Josephson array at offset charge 1/2 on the anisotropic triangular lattice: moment bootstrap

On the infinite anisotropic triangular lattice (parallel chains, joined by zigzag bonds), each site has a phase θ and an integer charge n = −i∂/∂θ. A site has 2 chain bonds and 4 zigzag bonds. With ν = n − 1/2 and θ_ij = θ_i − θ_j,
H = ½ Σ ν_i² + (1/9) Σ_⟨ij⟩ ν_i ν_j − 0.05 Σ_chain cos θ_ij − 0.1 Σ_zigzag cos θ_ij.
Bound the ground-state energy per site, e.

Bounds and proved ranges are rounded outwards (lower ends down, upper ends up). Gaps come from the rounded bounds.

A first lower bound is an uncertainty relation. Let C + iS = 0.05 Σ_chain exp i(θ − θ_j) + 0.1 Σ_zigzag exp i(θ − θ_j) around a site, so that C² + S² ≤ 1/4. For A = ν − i(3/2)S, A†A ≥ 0 reads ν² ≥ (3/2)C − (9/4)S². Using 2ν_i ν_j ≥ −ν_i² − ν_j², a site's energy is at least (1/6)ν² − ½C ≥ (3/8)C² − ¼C − 3/32, so e ≥ −13/96. Using instead ν² ≥ 1/4 and C ≤ 1/2 gives −5/24.

Trial states give the upper bounds 0.0456 from a mean-field product with ⟨n⟩ = 0.50 and |⟨exp iθ⟩| = 0.62; 0.0374 from a product of clusters of 4 sites.

The bootstrap works with the moments of a large periodic lattice's ground state, which stays a ground state when averaged over the space group, complex conjugation, the global phase and (θ, ν) → (−θ, −ν). Let 1 be a neighbour of site 0 across a chain bond and 2 be a neighbour across a zigzag bond, and average over the choices. Products are Weyl-ordered. Then
e = ½⟨ν²⟩ + (1/9)⟨ν₀ν₁⟩ + (2/9)⟨ν₀ν₂⟩ − 0.05⟨cos(θ₀ − θ₁)⟩ − 0.2⟨cos(θ₀ − θ₂)⟩.
Minimizing this under constraints that the ground state obeys gives a lower bound. For any operators O, the matrix ⟨O†O′⟩ is positive (positivity), and ⟨[H, O]⟩ = 0 (stationarity). As no O can lower the energy, the matrix G(O, O′) = ½⟨O†[H, O′] + O′†[H, O]⟩ is positive too (stability). For example,
G(ν, ν) = 0.05⟨cos(θ₀ − θ₁)⟩ + 0.2⟨cos(θ₀ − θ₂)⟩
G(exp(iθ), exp(iθ)) = 1/2

The first rung is positivity for the operators 1, ν₀, and ν_j and exp ±iθ_0j for the 6 neighbours j of site 0. Later rungs add stationarity and stability, which grow with the moments in use, and these groups of operators (not counting any that the first rung has):
phases (19 operators): exp iθ within two steps
two-step (54 operators): exp iθ_ik for two-step paths ijk that contain site 0
doubles (12 operators): exp 2iθ_ij on bonds at site 0
kicks (38 operators): exp iθ_i times 1, ν_i, ν_j or exp iθ_ij on the same bonds
currents (24 operators): ν_i exp ±iθ_ij there
integers: ⟨O†N(N − 1)O′⟩ is positive for phase factors O, as N = n₀ or n₀ + n_j is a whole number
Each dual certificate is checked in interval arithmetic. Its residual is controlled by a priori bounds from ⟨ν²⟩ ≤ 2.8, which holds because e is at most the energy of n = 0.

Each row keeps the earlier constraints. Where there was a choice, the first column shows the gap that each candidate would leave, and the best was taken. Gaps to 0.0374 are relative to the best trial state's gain over the state n = 0, which is 5/24 − 0.0374 ≈ 0.1709.
gap if added | added | moments | largest matrix | e ≥ | gap | seconds (other candidates excluded)
– | first rung | 21 | 20 | −0.0581 | 56% | 0.02
phases 56%, two-step 49%, doubles 47%, kicks 40%, currents 40%, integers 43%, stationarity 56%, stability 56% | kicks | 72 | 38 | −0.0310 | 40% | 0.03
phases 39%, two-step 39%, doubles 40%, currents 40%, integers 27%, stationarity 40%, stability 39% | integers | 181 | 38 | −0.0084 | 27% | 0.07
phases 25%, two-step 26%, doubles 27%, currents 24%, stationarity 26%, stability 27% | currents | 187 | 44 | −0.0042 | 24% | 0.1
phases 23%, two-step 20%, doubles 23%, stationarity 24%, stability 24% | two-step | 970 | 98 | 0.0034 | 20% | 1
phases 20%, doubles 20%, stationarity 20%, stability 20% | doubles | 1035 | 110 | 0.0036 | 20% | 1
phases 20%, stationarity 20%, stability 20% | stationarity | 1035 | 110 | 0.0037 | 20% | 1
phases 20%, stability 20% | phases | 1035 | 110 | 0.0037 | 20% | 1
– | stability | 2534 | 110 | 0.0037 | 20% | 19
The last rung has 89 stationarity equations. Its gap is 36% without integers, 24% without currents, 22% without two-step and still 20% without any one of doubles, stationarity, kicks, phases or stability.

Some optimal moments of the first and last rungs follow. They are uncertified, and quantities at an optimum use their unrounded values. Extremizing a moment on the last rung, with the energy held below the best trial state's, proves a range for it. A dash marks a first-rung moment that isn't in e, or a range that wasn't calculated.
moment | first rung | last rung | proved range
⟨ν²⟩ | 0.10 | 0.28 | 0.24 to 0.43
⟨cos(θ₀ − θ₁)⟩ | 0.40 | 0.43 | −0.03 to 0.56
⟨cos(θ₀ − θ₂)⟩ | 0.42 | 0.45 | 0.18 to 0.55
⟨ν₀ν₁⟩ | −0.012 | −0.068 | –
⟨cos(2θ₀ − 2θ₁)⟩ | – | 0.025 | –
In all, 0.0037 ≤ e ≤ 0.0374.

With kicks, integers, currents, two-step and doubles added, at other Josephson couplings:
factor | e ≥ | trial state's e | ⟨ν²⟩
1/4 | 0.072 | 0.094 | 0.249 to 0.318
1/2 | 0.052 | 0.084 | 0.24 to 0.37
2 | −0.122 | −0.078 | 0.25 to 0.63
4 | −0.433 | −0.376 | 0.32 to 0.94